Intermediate Hamiltonians for the Morse potential in two dimensions

In the continuum in two dimensions, H = −∇² + V(r) (ħ = 1, mass ½), with V(r) = 20(2e^(−2r) − 2e^(−r)). Bound the lowest level E with m = 0 and with |m| = 1, by splitting off a solvable Coulomb Hamiltonian H₀ and projecting the rest on N functions. Errors, in brackets, are relative to the binding energy.

Bounds are rounded outwards (lower ones down, upper ones up), and the Sturmians' κ and Z in the safe direction. Errors come from the printed numbers.

Write H = H₀ + W with W > 0. By Cauchy–Schwarz, W ≥ Σ|i⟩(B⁻¹)ᵢⱼ⟨j| for any N functions, where Bᵢⱼ = ⟨i|1/W|j⟩. Bazley takes H₀'s lowest eigenstates, so the levels are bounded below by those of an N×N matrix, but capped at the first level of H₀ that is left out. Ritz's upper bound uses ⟨i|W|j⟩ in place of B⁻¹. Integrals and eigenvalues are enclosed in interval arithmetic, and errors are measured from the middle of a validated node count's interval. The tables give that matrix's lowest eigenvalue, the cap, and the resulting bounds.

For m = 0, −7.5829089 < E < −7.5829088, and the next level is between −2.987 and −2.986. The base potential −11/r leaves W = 11/r − 40e^(−r) + 40e^(−2r). H₀'s levels begin −121, −121/9 and −4.84, and its first two reduced radial functions are √r e^(−11r) and (1 − 22r/3)√r e^(−11r/3). In the first, ⟨1/W⟩ ≈ 0.00888935, whose inverse 112.494 replaces ⟨W⟩ = 2275889/9522 ≈ 239.014. For N = 2, with normalized functions, B ≈ [[0.00888935, −0.00409288], [−0.00409288, 0.261961]] and B⁻¹ ≈ [[113.309, 1.77034], [1.77034, 3.84502]].
N | matrix's lowest | cap | lower | Ritz | lower, next level
1 | −8.506 | −121/9 | −13.45 (77%) | 119 (1670%) | −13.5 (352%)
2 | −10.656 | −4.84 | −10.66 (41%) | −5.87 (23%) | −6.64 (122%)
3 | −10.386 | −121/49 | −10.39 (37%) | −7.04 (7.2%) | −5.83 (95%)
4 | −10.339 | −121/81 | −10.34 (36%) | −7.16 (5.6%) | −5.57 (87%)
6 | −10.316 | −121/169 | −10.32 (36%) | −7.23 (4.7%) | −5.42 (81%)
The cap sets the lower bound on E at N = 1.

Bound Coulomb states are not complete, but the Sturmians Sₙ, which are √r e^(−κr) times Laguerre polynomials orthonormal in the weight 1/r, are. With a base −Z/r, they make H₀ + κ² diagonal, with entries 2κ(n + 0.5) − Z for n = 0, 1, …. Projecting W on Sₙ/r then proves E ≥ −κ² if that diagonal plus B⁻¹ is positive, and no omitted entry is negative. Any Z ≥ 11 keeps W positive, and Z is taken about as large as the omitted entries allow. The Ritz column uses its own κ, at which −κ² is its result. For N = 1, κ = 3.67 and Z = 11 give the entries −7.33 and 0.01, and B⁻¹ ≈ 9.81537 lifts the first to 2.5. For N = 2, κ = 2.762 and Z = 13.7 give the entries −10.938, −5.414 and 0.11. Then B ≈ [[0.08341363, −0.01951706], [−0.01951706, 0.1371416]], and the sum [[1.46339, 1.76488], [1.76488, 2.12890]] has determinant 0.00061.
N | κ | Z | lower | Sturmian Ritz | time
1 | 3.67 | 11 | −13.47 (78%) | −3.88 (49%) | 0.1 s
2 | 2.762 | 13.7 | −7.629 (0.61%) | −6.86 (9.5%) | 0.2 s
3 | 2.7553 | 19.2 | −7.5917 (0.12%) | −7.564 (0.25%) | 0.3 s
4 | 2.75398 | 24 | −7.5845 (0.021%) | −7.566 (0.22%) | 0.3 s
6 | 2.7537169 | 35 | −7.582957 (0.00063%) | −7.58269 (0.0029%) | 0.5 s
From below, two Sturmians beat the best result with six bound states.

For |m| = 1, −5.6557765 < E < −5.6557764, and the next level is between −1.683 and −1.682. With the base −11/r, H₀'s levels begin −121/9, −4.84 and −121/49, and its first two reduced radial functions are r^(3/2) e^(−11r/3) and (1 − 22r/15)r^(3/2) e^(−11r/5). In the first, ⟨1/W⟩ ≈ 0.1897295, whose inverse 5.27066 replaces ⟨W⟩ ≈ 18.1458. For N = 2, with normalized functions, B ≈ [[0.1897295, −0.2720233], [−0.2720233, 1.377312]] and B⁻¹ ≈ [[7.35272, 1.45218], [1.45218, 1.01286]].
N | matrix's lowest | cap | lower | Ritz | lower, next level
1 | −8.174 | −4.84 | −8.18 (45%) | 4.8 (185%) | −4.84 (188%)
2 | −6.801 | −121/49 | −6.81 (20%) | −5.33 (5.8%) | −3.12 (85%)
3 | −6.455 | −121/81 | −6.46 (14%) | −5.47 (3.3%) | −3.10 (84%)
4 | −6.328 | −1 | −6.33 (12%) | −5.51 (2.6%) | −3.06 (82%)
6 | −6.232 | −121/225 | −6.24 (10%) | −5.53 (2.2%) | −3.02 (79%)

The deeper base −35/r, tuned for N = 6, has the levels −1225/9, −49 and −25. In its lowest state, ⟨1/W⟩ ≈ 0.00511159, whose inverse 195.634 replaces ⟨W⟩ ≈ 267.190. For N = 2, with normalized functions, B ≈ [[0.00511159, −0.00210191], [−0.00210191, 0.0176287]] and B⁻¹ ≈ [[205.720, 24.5285], [24.5285, 59.6503]].
N | matrix's lowest | cap | lower | Ritz | lower, next level
1 | 59.52 | −49 | −49.0 (766%) | 132 (2430%) | −49.0 (2810%)
2 | 1.780 | −25 | −25.0 (342%) | 6.1 (208%) | −25.0 (1390%)
3 | −5.208 | −1225/81 | −15.13 (168%) | −4.77 (16%) | −15.2 (803%)
4 | −5.65723 | −1225/121 | −10.13 (79%) | −5.6504 (0.095%) | −10.13 (502%)
6 | −5.65742 | −49/9 | −5.6575 (0.030%) | −5.6526 (0.056%) | −5.45 (224%)
The cap sets the lower bound on E at N = 1, 2, 3 and 4.

With Sturmians, the entries are 2κ(n + 1.5) − Z. For N = 1, κ = 2.408 and Z = 12 give the entries −4.776 and 0.04, and B⁻¹ ≈ 4.78036 lifts the first to 0.0044. For N = 2, κ = 2.3851 and Z = 16.6 give the entries −9.4447, −4.6745 and 0.0957. Then B ≈ [[0.09798366, −0.02740029], [−0.02740029, 0.1187974]], and the sum [[1.46473, 2.51623], [2.51623, 4.32355]] has determinant 0.0014.
N | κ | Z | lower | Sturmian Ritz | time
1 | 2.408 | 12 | −5.80 (2.6%) | −4.24 (25%) | 90 ms
2 | 2.3851 | 16.6 | −5.689 (0.59%) | −5.597 (1.0%) | 0.2 s
3 | 2.3793 | 21 | −5.6611 (0.094%) | −5.597 (1.0%) | 0.3 s
4 | 2.37831 | 26 | −5.65636 (0.010%) | −5.6472 (0.15%) | 0.3 s
6 | 2.378201 | 35 | −5.655840 (0.0011%) | −5.65493 (0.015%) | 0.7 s
From below, four Sturmians beat the best result with six bound states.